Ground state of a quantum graph with one independent loop and seven Dirichlet ends

The wires are AB, AH, BC, BE, CD, DF, DG, EH, FI, GJ, JK, AO, CO, EO, FO, GO, HO, JO of length 1. On each, the Hamiltonian is −d²/dx². At an end marked O, ψ = 0. At the vertices A to K, ψ is continuous and its outgoing slopes add up to zero. Bound the lowest level λ₁.

Bounds are rounded outwards (lower ones down, upper ones up), and the tabulated energies are rounded up. Gaps come from the printed bounds.

The total length is 18, and cutting FI or JK would isolate a part from O, so rearrangement onto an interval with one free end gives λ₁ ≥ π²/1296 ≥ 0.00761.

The torsion function w solves −w″ = 1. Its vertex values, named after the vertices, obey Σ(own − neighbour's)/ℓ = Σℓ/2, summed over a vertex's wires, of lengths ℓ:

6A − 2B − 2H = 3
−2A + 6B − 2C − 2E = 3
−2B + 6C − 2D = 3
−2C + 6D − 2F − 2G = 3
−2B + 6E − 2H = 3
−2D + 6F − 2I = 3
−2D + 6G − 2J = 3
−2A − 2E + 6H = 3
−2F + 2I = 1
−2G + 6J − 2K = 3
−2J + 2K = 1

So (A, B, C, D, E, F, G, H, I, J, K) = (633, 829, 735, 890, 633, 769, 680, 584, 931, 664, 826)/324.

wire | ℓ | w, with x from the first end | maximum | ∫w | ∫w²
AB | 1 | 211/108 + 179x/162 − x²/2 | 2.559 at B | 2.340 | 5.505
AH | 1 | 211/108 + 113x/324 − x²/2 | 2.015 at x = 113/324 | 1.961 | 3.850
BC | 1 | 829/324 + 17x/81 − x²/2 | 2.581 at x = 17/81 | 2.497 | 6.243
BE | 1 | 829/324 − 17x/162 − x²/2 | 2.559 at B | 2.340 | 5.505
CD | 1 | 245/108 + 317x/324 − x²/2 | 2.747 at x = 317/324 | 2.591 | 6.734
DF | 1 | 445/162 + 41x/324 − x²/2 | 2.755 at x = 41/324 | 2.644 | 7.001
DG | 1 | 445/162 − 4x/27 − x²/2 | 2.747 at D | 2.506 | 6.317
EH | 1 | 211/108 + 113x/324 − x²/2 | 2.015 at x = 113/324 | 1.961 | 3.850
FI | 1 | 769/324 + x − x²/2 | 2.873 at I | 2.707 | 7.349
GJ | 1 | 170/81 + 73x/162 − x²/2 | 2.200 at x = 73/162 | 2.157 | 4.656
JK | 1 | 166/81 + x − x²/2 | 2.549 at K | 2.383 | 5.700
AO | 1 | 211/108 − 157x/108 − x²/2 | 1.954 at A | 1.060 | 1.443
CO | 1 | 245/108 − 191x/108 − x²/2 | 2.269 at C | 1.218 | 1.913
EO | 1 | 211/108 − 157x/108 − x²/2 | 1.954 at E | 1.060 | 1.443
FO | 1 | 769/324 − 607x/324 − x²/2 | 2.373 at F | 1.270 | 2.084
GO | 1 | 170/81 − 259x/162 − x²/2 | 2.099 at G | 1.133 | 1.652
HO | 1 | 146/81 − 211x/162 − x²/2 | 1.802 at H | 0.985 | 1.242
JO | 1 | 166/81 − 251x/162 − x²/2 | 2.049 at J | 1.108 | 1.579

For a positive function, the least value of −w″/w is a lower bound (Barta), so λ₁ ≥ 1/max w ≥ 0.3480. As a trial state, w gives λ₁ ≤ ∫w/∫w² ≈ 33.92/74.07, at most 0.4580.

Grounding one more vertex (ψ = 0 there) gives a lowest level of at most λ₂. The new torsion function peaks at 2.780 for A, 2.632 for B, 7/3 for C, 2.070 for D, 2.780 for E, 2.360 for F, 19/8 for G, 2.815 for H, 2.470 for I, 2.681 for J and 2.781 for K. With D grounded it has A = 33/19, B = 39/19, C = 45/38, E = 33/19, F = 1, G = 1, H = 63/38, I = 3/2, J = 3/2, K = 2 and peaks on AB and on BE, so Barta gives λ₂ ≥ 0.483.

With more digits, the energy of w is 33.920/74.067 ≈ 0.4580, and its variance is 18/74.067 − 0.4580² ≈ 0.0333. Temple's bound is 0.4580 − 0.0333/(0.483 − 0.4580), which leaves nothing. Each further step solves −v″ = w and replaces w by v. The table gives its energy and variance, and Temple's bound both with λ₂ ≥ 0.483 and with λ₂ ≥ 0.637, which an exact count of levels proves.

step | upper | variance | lower, with 0.483 | with 0.637 | smaller gap/upper | time so far
1 | 0.4580 | 0.0333 | no bound | 0.2719 | 41% | <1 ms
2 | 0.4504 | 0.00087 | 0.4237 | 0.4457 | 1.0% | 2 ms
3 | 0.4487 | 0.000303 | 0.4398 | 0.4470 | 0.38% | 4 ms
4 | 0.447887 | 0.0001283 | 0.44423 | 0.44720 | 0.15% | 7 ms

With the bound on λ₂ at 1.42 times the last energy, this converges slowly. On a wire of length ℓ, a solution of energy k² is fixed by its end values, which allows an exact count. The number of levels below k² is Σ⌊kℓ/π⌋ plus the number of negative Gaussian pivots of the vertex matrix with diagonal Σ cot kℓ and off-diagonals −1/sin kℓ.

Here every kℓ is below π, so only the pivots count.

k | pivots, A to K | count
0.6688 | 3.80, 3.11, 2.96, 2.92, 2.65, 2.88, 2.59, 1.15, 0.206, 2.06, 9.6×10⁻⁵ | 0
0.6689 | 3.80, 3.11, 2.96, 2.92, 2.65, 2.88, 2.59, 1.15, 0.205, 2.05, −0.0021 | 1

The count alone gives 0.44729 ≤ λ₁ ≤ 0.44743.